Thermal correlation of the spin-½ XY antiferromagnet in a field on the chain at T = 5

The infinite chain has a site at each integer. Bonds join sites that differ by 1. Each site has Pauli matrices X, Y, Z, and H is the sum of XᵢXⱼ + YᵢYⱼ over bonds and −Zᵢ over sites. Bound ⟨X₁X₂⟩, where spin 1 is on the site at 0 and spin 2 is on the site at 1, in any equilibrium state at temperature T = 5 that has all of H's symmetries.

Bounds are rounded outwards (lower ones down, upper ones up), unless marked "about". Gaps come from the printed numbers.

In equilibrium no local operator a can lower the free energy, which gives the energy–entropy balance ⟨a†[H,a]⟩/T ≥ ⟨a†a⟩ ln(⟨a†a⟩/⟨aa†⟩). The right side is convex, and so at least its tangent (1 + t)⟨a†a⟩ − c⟨aa†⟩ whenever c ≥ eᵗ.

Let spins 3 and 4 be those at positions −1 and 2. Then [H, X₁] = −2iZ₁Y₂ − 2iZ₁Y₃ − 2iY₁ and [H, Z₁] = −2iY₁X₂ − 2iY₁X₃ + 2iX₁Y₂ + 2iX₁Y₃, and so on. Symmetry, with complex conjugation, reduces the averages needed below to m₁ = ⟨X₁X₂⟩, m₂ = ⟨Z₁Z₂⟩, m₃ = ⟨X₂X₃⟩ and m₄ = ⟨Z₁⟩. Each inequality is scaled to whole numbers.

For a lower bound:
a = X₁X₂ + Y₁Y₂ − Z₁Z₂ has ⟨a†a⟩ = 3 + 4m₁ − 2m₂, ⟨aa†⟩ = 3 + 4m₁ − 2m₂ and ⟨a†[H,a]⟩ = −16m₁ − 16m₃, and with t = 0, c = 1 gives −m₁ − m₃ ≥ 0.
a = X₂ − X₁Z₂ − iY₁ + iZ₁Y₂ has ⟨a†a⟩ = 4 − 4m₂, ⟨aa†⟩ = 4 + 4m₂ and ⟨a†[H,a]⟩ = −16m₁, and with t = 1/4, c = 9/7 gives 5 − 112m₁ + 355m₂ ≥ 0.
a = Z₂ − iX₁Y₂ + iY₁X₂ − Z₁ has ⟨a†a⟩ = 4 − 8m₁ − 4m₂, ⟨aa†⟩ = 4 + 8m₁ − 4m₂ and ⟨a†[H,a]⟩ = 16 − 48m₁ − 16m₂ + 16m₃, and with t = 1, c = 11/4 gives 31 + 142m₁ − 31m₂ + 16m₃ ≥ 0.
Added with weights 190, 1, 12, these make 377 + 1402m₁ − 17m₂ + 2m₃ ≥ 0. As no m exceeds 1 in size, m₁ ≥ −198/701, about −0.282.

For an upper bound:
a = X₁X₂ + Y₁Y₂ + Z₁Z₂ has ⟨a†a⟩ = 3 − 4m₁ − 2m₂, ⟨aa†⟩ = 3 − 4m₁ − 2m₂ and ⟨a†[H,a]⟩ = −16m₁ + 16m₃, and with t = 0, c = 1 gives −m₁ + m₃ ≥ 0.
a = X₂ − X₁ + iY₁Z₂ − iZ₁Y₂ has ⟨a†a⟩ = 4 + 4m₂, ⟨aa†⟩ = 4 − 8m₁ − 4m₂ and ⟨a†[H,a]⟩ = −8 − 16m₁ − 8m₂ + 16m₄, and with t = 0, c = 1 gives −1 − 7m₁ − 6m₂ + 2m₄ ≥ 0.
a = Z₂ + iX₁Y₂ − iY₁X₂ − Z₁ has ⟨a†a⟩ = 4 + 8m₁ − 4m₂, ⟨aa†⟩ = 4 − 8m₁ − 4m₂ and ⟨a†[H,a]⟩ = −16 − 48m₁ + 16m₂ − 16m₃, and with t = −1/4, c = 11/14 gives −107 − 766m₁ + 107m₂ − 112m₃ ≥ 0.
Added with weights 104, 17, 1, these make −124 − 989m₁ + 5m₂ − 8m₃ + 34m₄ ≥ 0. As no m exceeds 1 in size, m₁ ≤ −77/989, about −0.078.

Imposing this for every a on k connected sites, at 12 equally spaced t up to ±1.1, with stationarity and positive density matrices on k + 1 sites, is a semidefinite program. Gaps are relative to the size of a 14-site cluster's uncertified −0.19.
k | shapes of k sites | unknown averages | m₁ ≥ | m₁ ≤ | gap | time
1 | 1 | 3 | −1.000 | 0.003 | 528% | 0.09 s
2 | 1 | 8 | −0.266 | −0.126 | 74% | 0.1 s
3 | 1 | 23 | −0.220 | −0.157 | 33% | 0.7 s
4 | 1 | 71 | −0.202 | −0.172 | 16% | 25 s

At k = 3, the range is [−0.708, 0.708] without the balance inequalities, [−0.441, −0.157] with only the negative t, [−0.221, −0.122] with only the positive t, and [−0.227, −0.155] with four t up to ±0.9. Leaving out stationarity changes neither end by as much as 0.001. At other temperatures, with the t spaced to suit, it is [−0.052, −0.047] at T = 20, [−0.107, −0.090] at T = 10, [−0.419, −0.229] at T = 5/2 and [−0.606, −0.264] at T = 5/4.